Bounds on the pair-binding energy of a triangular bipyramid in the attractive Hubbard model

The five sites have one orbital each, and the nine bonds are 1–2–3–4, 1–3, 1–4, 1–5, 2–4, 2–5 and 3–5. The Hamiltonian is H = −t Σ hᵢⱼ + U Σ nᵢ↑nᵢ↓, where hᵢⱼ = Σσ (c†ᵢσ cⱼσ + h.c.) hops along a bond. Here t = 1 and U = −8, so energies are in units of t.

E(N) is the lowest energy of this finite lattice model with N electrons and any spin. We bound Δ = E(6) + E(4) − 2E(5).

Bounds are rounded outwards (lower ones down, upper ones up). Differences and percentages come from the printed numbers.

The one-electron levels are −3.646, 0, 1 (twice) and 1.646, so five free electrons leave an open shell, with one in the two orbitals at 1.

energy | N = 4 | N = 5 | N = 6 | second difference
free electrons | −7.292 | −6.292 | −5.292 | 0.000
least interaction energy | −16 | −16 | −24 | −8
best determinant found (upper bounds) | −17.850 | −19.296 | −25.374 | −4.632
numerical eigenvector (upper bounds) | −18.650 | −19.847 | −26.021 | −4.977

The numerical eigenvectors have spins 0, 1/2 and 0. To prove Δ < 0, a lower bound on E(5) must exceed the mean of its neighbours' upper bounds, −22.3355. For each N we minimize ⟨H⟩ over moments for which ⟨A†B⟩ is a positive semidefinite matrix and ⟨A†(Σnᵢ − N)⟩ = 0, averaging over the 12 permutations of the sites that preserve H, and verify the dual solution in interval arithmetic. For N = 5 every multiplet has a member with total Sᶻ = ½, so that is fixed too. At odd N, operators that lead to an impossible sector are set to annihilate the state. Rung 0 draws A and B from 1, cᵢσ, nᵢ, nᵢ↑nᵢ↓, cᵢ↑cᵢ↓ and the spins Sᵢ, and each later rung adds a family, all together with adjoints, spin-rotated images and i ↔ j.

rung | added | most moments | seconds | E(4) ≥ | E(5) ≥ | E(6) ≥ | Δ ≥ | Δ ≤
0 | – | 39 | 0.1 | −23.292 | −22.292 | −29.292 | −12.890 | −0.087
1 | nᵢ↓cᵢ↑ on the 5 sites | 53 | 0.1 | −19.214 | −20.532 | −26.600 | −6.120 | −3.607
2 | c†ⱼ↓cᵢ↑cᵢ↓ on the 9 bonds | 106 | 0.2 | −19.140 | −20.388 | −26.401 | −5.847 | −3.895
3 | nᵢcⱼ↑ on the 9 bonds | 152 | 0.4 | −18.674 | −19.983 | −26.043 | −5.023 | −4.705
4 | c†ᵢσ cⱼσ′ and cᵢσ cⱼσ′ on the 9 bonds | 179 | 0.6 | −18.674 | −19.974 | −26.043 | −5.023 | −4.723
5 | c†ₖ↓cᵢ↑cᵢ↓ on the one pair i, k two bonds apart | 182 | 0.6 | −18.666 | −19.890 | −26.034 | −5.006 | −4.891
6 | nᵢcₖ↑ on the one pair i, k two bonds apart | 183 | 0.6 | −18.658 | −19.880 | −26.030 | −4.994 | −4.911
7 | Sᶻᵢcⱼ↑ + S⁻ᵢcⱼ↓ on the 9 bonds | 250 | 0.9 | −18.653 | −19.863 | −26.023 | −4.982 | −4.945

Rung 0 is the first to prove Δ < 0, so no chemical potential makes N = 5 the ground state. Moving one electron between two separate copies that hold 5 each lowers their total energy by 4.945 to 4.982. Rung 3 shows that the determinants' −4.632 is too high. The last brackets on the three energies are 0.003, 0.016 and 0.002 wide, which makes that on Δ 0.037 wide, or 0.74% of the trial states' |Δ|.

Rung 7 gives these bounds when it is told less about the sector. With only the mean number fixed, it admits an equal mixture of 4 and 6 electrons, so no list of operators could prove Δ < 0.

rung 7 with | E(4) ≥ | E(5) ≥ | E(6) ≥ | Δ ≥ | Δ ≤
no condition on Sᶻ | −18.653 | −22.388 | −26.023 | −4.982 | 0.105
only ⟨Σnᵢ⟩ = N | −18.657 | −22.392 | −26.026 | −4.989 | 0.113

These are some of the last rung's uncertified moments, with the symmetry-averaged trial states' in brackets.

moment | N = 4 | N = 5 | N = 6
⟨n₁⟩ | 0.516 (0.518) | 0.544 (0.491) | 1.008 (1.007)
⟨n₄⟩ | 1.226 (1.223) | 1.684 (1.764) | 1.489 (1.490)
Σ⟨nᵢ↑nᵢ↓⟩ | 1.728 (1.728) | 1.915 (1.912) | 2.831 (2.832)

Around other electron numbers, rung 7 gives:

N | E(N) ≥ | E(N) ≤ | Δ ≥ | trial Δ | Δ ≤
2 | −10.662 | −10.661 | – | – | –
3 | −12.380 | −12.379 | −4.557 | −4.553 | −4.551
4 | −18.653 | −18.650 | 5.057 | 5.074 | 5.080
5 | −19.863 | −19.847 | −4.982 | −4.977 | −4.945
6 | −26.023 | −26.021 | 5.399 | 5.423 | 5.427
7 | −26.780 | −26.772 | −5.582 | −5.579 | −5.563
8 | −33.103 | −33.102 | – | – | –